First hole band in a continuum model of twisted bilayer WS₂ at 3.7°

Take a moiré period of 4.9 nm and a mass of 0.4 mₑ, rounded so that a wave p = (h, j), in reciprocal vectors 60° apart, costs 209|p|² = 209(h² + hj + j²) meV. Summing over g = (1, 0), (−1, 1), (0, −1), and with illustrative couplings, one valley's holes see −16 Σ cos(g·r + 75°) in layer 1 and −16 Σ cos(g·r − 75°) in layer 2. Tunnelling out of layer 2 multiplies by −18 Σ exp(iq·r), over q = (−1/3, −1/3), (2/3, −1/3), (−1/3, 2/3). Bloch vector k has p = k + G + K in layer 1 and k + G − K in layer 2, with K = (1/3, 1/3). G is any reciprocal vector. With bands E₁(k) ≤ E₂(k) ≤ …, bound the first one's width W and the gap Δ = min E₂ − max E₁, and test whether the band is topological.

Bounds not marked as approximate are rounded outwards (lower ones down, upper ones up), scaled squared distances up and margins down. Percentages and bounds on W and Δ come from the printed numbers.

The potential is at least −34 and the tunnelling at most 54 in norm, so H ≥ 209|p|² − 88. Using that on the waves beyond a cutoff, in the Schur complement, gives a lower matrix to set against Ritz's. At Γ and ±K, combine each wave with its turns by 120°, which takes (1, 0) to (−1, 1), and by 240°, weighted by 1, ωᵐ and ω²ᵐ, with ω = exp(2πi/3). H conserves this rotation index m, and the waves with |p|² ≤ 1/3 give these small matrices:

k | m | layer: diagonal entry | size of coupling | lowest level ≤ | with more waves
Γ | 0 | 1: 209/3 − 16 cos 75° ≈ 65.53; 2: 209/3 − 16 cos 75° ≈ 65.53 | 36 | 29.6 | [27.3, 27.4]
Γ | 1 | 1: 209/3 − 16 cos 195° ≈ 85.12; 2: 209/3 − 16 cos 195° ≈ 85.12 | 18 | 67.2 | [61.6, 61.7]
Γ | 2 | 1: 209/3 − 16 cos 315° ≈ 58.35; 2: 209/3 − 16 cos 315° ≈ 58.35 | 18 | 40.4 | [39.8, 39.9]
K | 0 | 1: 209/3 − 16 cos 75° ≈ 65.53; 2: 0 | 18√3 | −12.4 | [−14.7, −14.6]
K | 1 | 1: 209/3 − 16 cos 315° ≈ 58.35 | – | 58.4 | [53.5, 53.6]
K | 2 | 1: 209/3 − 16 cos 195° ≈ 85.12 | – | 85.2 | [77.8, 77.9]

Inversion with the layers swapped gives −K the levels of K, with the same m. In the whole zone |k| ≤ 1/√3, and one lower matrix serves for all levels below 55 if the omitted waves lie higher:

waves | omitted waves at least | upper − lower for E₁ and E₂ at the corners
24 | 209(√(13/3) − 1/√3)² − 88 ≈ 385 | up to about 0.15
42 | 209(√(19/3) − 1/√3)² − 88 ≈ 698 | up to about 0.00070

The symmetry k → −k, the rotations and a mirror with complex conjugation leave 1/12 of the zone, a triangle with corners Γ = (0, 0), M = (1/2, 0) and K = (1/3, 1/3). Cut it into cells, and let μ ≤ E₁ be the lower matrix's least eigenvalue. For any point c, μ − 209|k − c|² is concave in k, so its least value at the corners bounds the whole cell. With rounded entries, four triangles give E₁ ≥ −15.4:

corners | μ there | c | 209 × squared distance to c | least difference
Γ, M, (1/6, 1/6) | 27.3, −8.6, −1.6 | (0.4, 0.04) | 37.2, 1.6, 8.6 | −10.2
(1/6, 1/6), (1/3, 1/12), K | −1.6, −6.9, −14.7 | (0.33, 0.28) | 12.2, 8.0, 0.7 | −15.4
(1/3, 1/12), (5/12, 1/6), K | −6.9, −12.0, −14.7 | (0.33, 0.28) | 8.0, 2.3, 0.7 | −15.4
(1/3, 1/12), M, (5/12, 1/6) | −6.9, −8.6, −12.0 | (0.43, 0.15) | 4.3, 3.6, 0.1 | −12.2

From above, freeze each cell's lowest state at its centre. Its energy is convex in k, so the corners prove E₁ ≤ 34.1:

corners | frozen state's energy there
Γ, (1/4, 0), (1/12, 1/12) | 34.1, 5.4, 15.1
(1/12, 1/12), (1/4, 0), (1/6, 1/6) | 14.7, 5.7, −0.1
(1/6, 1/6), M, K | 0.0, −2.5, −12.1
(1/4, 0), M, (1/6, 1/6) | 4.2, −6.6, 2.3

E₂ is bounded from below like E₁, after adding to the lower matrix a large multiple of the projector on the centre's lowest state, which has rank one. Conversely, E₁ ≤ −14.657 at K, E₁ ≥ 27.304 at Γ and E₂ ≤ 26.793 at M, so Δ ≤ −0.511 and W ≥ 41.961. The slack is the distance to that, as a share of it. Now bisect the worst cell repeatedly, each half keeping its parent's bound if that is better. Here the corner values and distances aren't rounded.

triangles, at most | min E₁ ≥ | max E₁ ≤ | min E₂ ≥ | W ≤ | slack | time
4 | −15.2 | 34.1 | 22.5 | 49.3 | 17% | 0.1 s
16 | −14.663 | 27.311 | 26.756 | 41.974 | 0.031% | 0.4 s

So 41.961 ≤ W ≤ 41.974 and −0.555 ≤ Δ ≤ −0.511 meV. The bands overlap in energy, so these bounds don't show that band 1 is separate, or decide its Chern number.

As the bias (half of which is added to layer 1, and half taken from the last layer) varies from its 0 meV, these are the lowest state's m and the least margin by which it lies below the next:

bias | Γ | K | −K
0 | 0, by 12 | 0, by 68 | 0, by 68
5 | 0, by 12 | 0, by 72 | 0, by 64
15 | 0, by 11 | 0, by 80 | 0, by 56
40 | 0, by 8.1 | 0, by 102 | 0, by 37
80 | 0, by 3.2 | 0, by 138 | 0, by 17